Handy–Bessis bounds for a linear rotor in the potential 4 cos²θ + 30 cos⁴θ − 5 cos⁶θ, with M = 3

A linear rigid rotor at an angle θ to a field has H = J² + V, with V = 4 cos²θ + 30 cos⁴θ − 5 cos⁶θ, in units of its rotational constant. Its angular momentum about the field is M = 3, and J is not truncated. Bound the lowest level of this sector, E₀.

Bounds, including derived ones, are rounded outwards (lower ones down, upper ones up). Widths come from the printed numbers.

Let z = cos θ, with a prime for d/dz. The lowest state has no node, so μₜ = ∫zᵗ Gψ dz, with G = (1 − z²)^(3/2), are the moments of a positive measure. For a test function Gh, (H − E)Gh = GR with
  R = (z² − 1)h″ + 8zh′ + (−5z⁶ + 30z⁴ + 4z² + 12 − E)h.
At E = E₀, ∫GRψ dz = 0. Taking h = zᵗ for even t gives
  −5μₜ₊₆ + 30μₜ₊₄ + 4μₜ₊₂ + [(t + 3)(t + 4) − E]μₜ − t(t − 1)μₜ₋₂ = 0
With μ₀ = 1, in terms of E, μ₂ and μ₄,
  μ₆ = 2.4 − 0.2E + 0.8μ₂ + 6μ₄
  μ₈ = 14 − 1.2E + 10.8μ₂ − 0.2Eμ₂ + 36.8μ₄
  μ₁₀ = 85.92 − 7.36E + 63.04μ₂ − 1.2Eμ₂ + 236.8μ₄ − 0.2Eμ₄
  μ₁₂ = 569.92 − 49.2E + 0.04E² + 401.28μ₂ − 7.52Eμ₂ + 1552.24μ₄ − 2.4Eμ₄
  μ₁₄ = 3830.976 − 333.328E + 0.48E² + 2734.272μ₂ − 53.52Eμ₂ + 0.04E²μ₂ + 10407.2μ₄ − 21.92Eμ₄

Their Hankel matrix must be positive, also when weighted by 1 − z². For instance,
  μ₂μ₆ − μ₄² = 2.4μ₂ − 0.2Eμ₂ + 0.8μ₂² + 6μ₂μ₄ − μ₄² ≥ 0
  μ₄μ₈ − μ₆² = −5.76 + 0.96E − 0.04E² − 3.84μ₂ + 0.32Eμ₂ − 14.8μ₄ + 1.2Eμ₄ − 0.64μ₂² + 1.2μ₂μ₄ − 0.2Eμ₂μ₄ + 0.8μ₄² ≥ 0
Where that fails, some h has R > 0, which the integral above forbids at E₀. At E = 11.5,
  h = 1
  h′ = 0
  h″ = 0
  R = −5z⁶ + 30z⁴ + 4z² + 0.5
R is positive for −1 < z < 1, with minimum 0.50 at z = 0. As h > 0 too, the local energy E + R/h exceeds E, and E₀ > 11.5 (Barta).
At E = 12.8,
  h = −z⁴ − 100z² + 190
  h′ = −4z³ − 200z
  h″ = −12z² − 200
  R = 5z¹⁰ + 470z⁸ − 3954z⁶ + 5256.8z⁴ − 948z² + 48
R is positive for −1 < z < 1, with minimum 1.9 at z ≈ ±0.319. Also h > 0, so E₀ > 12.8.
At E = 13.5,
  h = z² − 1.4
  h′ = 2z
  h″ = 2
  R = −5z⁸ + 37z⁶ − 38z⁴ + 10.9z² + 0.1
R is positive for −1 < z < 1, with minimum 0.10 at z = 0. Here h < 0, so the local energy E + R/h is below E, and E₀ < 13.5.
At E = 13.2,
  h = z⁴ + 2z² − 3.4
  h′ = 4z³ + 4z
  h″ = 12z² + 4
  R = −5z¹⁰ + 20z⁸ + 81z⁶ − 51.2z⁴ + 8z² + 0.08
R is positive for −1 < z < 1, with minimum 0.080 at z = 0. Here h < 0, so the local energy E + R/h is below E, and E₀ < 13.2.
The table has the best bounds found as more moments are used, each with an exactly checked h. Diagonalization guides the search for E. The interval's width is relative to the first excitation energy in this sector, E₁ − E₀ ≈ 10.4.

moments up to | largest parity block | E₀ | width | seconds
z⁶ | 2 | [11.9, 41.2] | 2.8 | 0.03
z⁸ | 3 | [12.80, 13.41] | 0.059 | 0.03
z¹⁰ | 3 | [12.87, 13.16] | 0.028 | 0.03
z¹² | 4 | [13.0761, 13.090] | 0.0013 | 0.03
z¹⁴ | 4 | [13.0775, 13.0803] | 2.7×10⁻⁴ | 0.03
z¹⁶ | 5 | [13.07824, 13.07855] | 3.0×10⁻⁵ | 0.04
z²⁰ | 6 | [13.0784552, 13.0784575] | 2.2×10⁻⁷ | 0.05

With moments up to z⁸: without the matrix weighted by 1 − z², only E₀ ≤ 188.8 is found.

Perturbation theory about the free rotor multiplies its lowest state by 1 + h₁ + h₂ + …, with
  h₁ = (−3334z² − 3285z⁴ + 330z⁶)/5148
  h₂ = (3176529501568z² + 6305043500604z⁴ + 7951813753356z⁶ + 2394298505313z⁸ − 638729013780z¹⁰ + 30974100300z¹²)/22033735989408
Its partial sums, of the terms as rounded, compare with the best bounds on E₀ as follows.

order | energy term | sum | (sum − nearer bound)/(E₁ − E₀)
0 and 1 | 17111/1287 ≈ 13.295260 | 13.295260 | 0.021
2 | ≈ −0.288333 | 13.006927 | −0.0069
3 | ≈ 0.096860 | 13.103787 | 0.0024
4 | ≈ −0.034104 | 13.069683 | −8.4×10⁻⁴
5 | ≈ 0.011617 | 13.081300 | 2.7×10⁻⁴
6 | ≈ −0.003667 | 13.077633 | −7.9×10⁻⁵

Let E* be the lowest level for M = 4. With test functions (1 − z²)² h,
  R = (z² − 1)h″ + 10zh′ + (−5z⁶ + 30z⁴ + 4z² + 20 − E)h
  −5μₜ₊₆ + 30μₜ₊₄ + 4μₜ₊₂ + [(t + 4)(t + 5) − E]μₜ − t(t − 1)μₜ₋₂ = 0
  μ₆ = 4 − 0.2E + 0.8μ₂ + 6μ₄
  μ₈ = 23.6 − 1.2E + 13.2μ₂ − 0.2Eμ₂ + 36.8μ₄
  μ₁₀ = 144.8 − 7.36E + 77.44μ₂ − 1.2Eμ₂ + 240μ₄ − 0.2Eμ₄
At E = 20.5,
  h = −z² + 3
  h′ = −2z
  h″ = −2
  R = 5z⁸ − 45z⁶ + 86z⁴ − 9.5z² + 0.5
R is positive for −1 < z < 1, with minimum 0.23 at z ≈ ±0.240. Also h > 0, so E* > 20.5.
At E = 21.4,
  h = z² − 1.5
  h′ = 2z
  h″ = 2
  R = −5z⁸ + 37.5z⁶ − 41z⁴ + 14.6z² + 0.1
R is positive for −1 < z < 1, with minimum 0.10 at z = 0. Here h < 0, so the local energy E + R/h is below E, and E* < 21.4.
Moments up to z²⁰ put E* in [20.8460222, 20.8460232], and E* − E₀ in [7.7675647, 7.7675680].